Bottom of the lowest band, from local energies, in an orthorhombic lattice with space group Pmc2₁

A particle in the infinite continuum has H = −∇² + V, where

V = 0.8 C₁ − 0.5 C₂ − 0.8 C₃ − 0.8 C₄
C₁ = cos x
C₂ = sin y sin z
C₃ = sin 2z
C₄ = cos x cos y

The coordinates are the phases bᵢ·r of the cell's reciprocal basis, so ∇² = ∂x² + 1.5∂y² + 0.5∂z², with energies in units of ħ²b₁²/2m. Reciprocal vectors G = (h, j, l) have integer entries, and |G|² = h² + 1.5j² + 0.5l². Bound the least energy E₀, which is measured from V's mean.

Bounds are rounded outwards (lower ones down, upper ones up). Percentages come from the printed numbers.

Term by term V ≥ −(0.8×1 + 0.5×1 + 0.8×1 + 0.8×1) = −2.9, and subdividing the cell proves V ≥ v = −2.48. To improve on E₀ ≥ −2.48, write H = (∇ + ∇S)†·(∇ + ∇S) + ε, with S real and periodic. Here ε = V + ∇²S − |∇S|² is the local energy of exp(−S). The first term is nonnegative and annihilates exp(−S), so min ε ≤ E₀ ≤ max ε (Barta).

Build S from C₁, C₂, C₃ and C₄. Each symmetrized wave C below has −∇²C = tC, so its coefficient in ∇Cᵢ·∇Cⱼ is that in CᵢCⱼ times (tᵢ + tⱼ − t)/2.

wave | t | size at most
C₁ | 1 | 1
C₂ | 2 | 1
C₃ | 2 | 1
C₄ | 2.5 | 1
C₅ = cos y | 1.5 | 1
C₆ = sin y cos z | 2 | 1
C₇ = cos 2z | 2 | 1
C₈ = cos x sin y sin z | 3 | 1
C₉ = cos x sin 2z | 3 | 1
C₁₀ = cos 2x | 4 | 1
C₁₁ = cos x cos y sin 2z | 4.5 | 1
C₁₂ = cos 2x cos y | 5.5 | 1
C₁₃ = cos 2y | 6 | 1
C₁₄ = sin y cos 3z | 6 | 1
C₁₅ = cos x sin 2y sin z | 7.5 | 1
C₁₆ = cos 2y cos 2z | 8 | 1
C₁₇ = cos 4z | 8 | 1
C₁₈ = cos 2x cos 2y | 10 | 1

C₁² = 1/2 + (1/2) C₁₀, so |∇C₁|² = 1/2 − (1/2) C₁₀
C₁C₂ = C₈, so ∇C₁·∇C₂ = 0
C₁C₃ = C₉, so ∇C₁·∇C₃ = 0
C₁C₄ = (1/2) C₅ + (1/2) C₁₂, so ∇C₁·∇C₄ = (1/2) C₅ − (1/2) C₁₂
C₂² = 1/4 − (1/4) C₇ − (1/4) C₁₃ + (1/4) C₁₆, so |∇C₂|² = 1/2 − (1/4) C₇ + (1/4) C₁₃ − (1/2) C₁₆
C₂C₃ = (1/2) C₆ − (1/2) C₁₄, so ∇C₂·∇C₃ = (1/2) C₆ + (1/2) C₁₄
C₂C₄ = (1/2) C₁₅, so ∇C₂·∇C₄ = −(3/4) C₁₅
C₃² = 1/2 − (1/2) C₁₇, so |∇C₃|² = 1 + C₁₇
C₃C₄ = C₁₁, so ∇C₃·∇C₄ = 0
C₄² = 1/4 + (1/4) C₁₀ + (1/4) C₁₃ + (1/4) C₁₈, so |∇C₄|² = 5/8 + (1/8) C₁₀ − (1/8) C₁₃ − (5/8) C₁₈

For S = s₁C₁ + s₂C₂ + s₃C₃ + s₄C₄, ε has mean −0.5 s₁² − 0.5 s₂² − s₃² − 0.625 s₄², and its terms include C₁ times 0.8 − s₁, C₂ times −0.5 − 2 s₂, C₃ times −0.8 − 2 s₃ and C₄ times −0.8 − 2.5 s₄.

The coefficients 0.8, −0.25, −0.4 and −0.32 would make ∇²S cancel V. Tuned for a term-by-term estimate, S = 0.18 C₁ − 0.25 C₂ − 0.37 C₃ − 0.32 C₄ gives
ε = −0.24835 + 0.62 C₁ − 0.06 C₃ + 0.0576 C₅ − 0.0925 C₆ + 0.015625 C₇ + 0.0034 C₁₀ − 0.0576 C₁₂ − 0.002825 C₁₃ − 0.0925 C₁₄ + 0.12 C₁₅ + 0.03125 C₁₆ − 0.1369 C₁₇ + 0.064 C₁₈.
The waves add up to at most 1.3542 in size, so E₀ ≥ −1.603.

Tuned for the true minimum, S = 0.42 C₁ − 0.17 C₂ − 0.3 C₃ − 0.29 C₄ gives
ε = −0.2452125 + 0.38 C₁ − 0.16 C₂ − 0.2 C₃ − 0.075 C₄ + 0.1218 C₅ − 0.051 C₆ + 0.007225 C₇ + 0.0776875 C₁₀ − 0.1218 C₁₂ + 0.0032875 C₁₃ − 0.051 C₁₄ + 0.07395 C₁₅ + 0.01445 C₁₆ − 0.09 C₁₇ + 0.0525625 C₁₈.
At (π, π/2, π/2), ε ≈ −0.846, and subdivision proves −0.889 ≤ ε ≤ 0.71 everywhere.

Since min ε is concave in S, it can be maximized numerically, and then proved by subdivision. The listed waves join S in order of their terms' sizes in the last ε above. The shortfall is measured from the upper end of −0.5321 ≤ E₀ ≤ −0.5320, which Ritz's method and a Schur complement give in 570 fully symmetric functions (the ground state is positive, so it has that symmetry).

waves in S | rounded coefficients of C₁, C₂, C₃, C₄ | E₀ ≥ | relative shortfall | time
C₁, C₂, C₃ and C₄ | 0.42, −0.17, −0.31, −0.28 | −0.886 | 67% | 72 ms
+ C₅, C₁₂ | 0.57, −0.18, −0.29, −0.31 | −0.793 | 49% | 74 ms
+ C₁₀, C₁₅, C₁₇ | 0.69, −0.19, −0.36, −0.21 | −0.690 | 30% | 0.2 s
+ C₆, C₇, C₁₄, C₁₆, C₁₈ | 0.66, −0.22, −0.37, −0.23 | −0.622 | 17% | 0.4 s
+ C₈, C₉, C₁₁, C₁₃ | 0.63, −0.22, −0.37, −0.24 | −0.614 | 15% | 0.5 s
+ 18 more from the previous row's ε | 0.71, −0.23, −0.38, −0.26 | −0.564 | 6.0% | 1.5 s

Add one wave to C₁, C₂, C₃ and C₄ and optimize again, for six of the 14 others. C₅ with a rounded coefficient of 0.14 gives E₀ ≥ −0.827 (removing 17% of the shortfall), C₁₀ with 0.035 gives −0.859 (7.6%), C₁₂ with −0.041 gives −0.802 (24%), C₁₇ with −0.013 gives −0.818 (19%) and C₁₈ with 0.0059 gives −0.850 (10%). C₁₅ removes little or nothing.

Second-order perturbation theory gives −0.8²×(1/2)/1 − 0.5²×(1/4)/2 − 0.8²×(1/2)/2 − 0.8²×(1/4)/2.5 ≈ −0.5753, which is provably too low, by about 8.1% of |E₀|.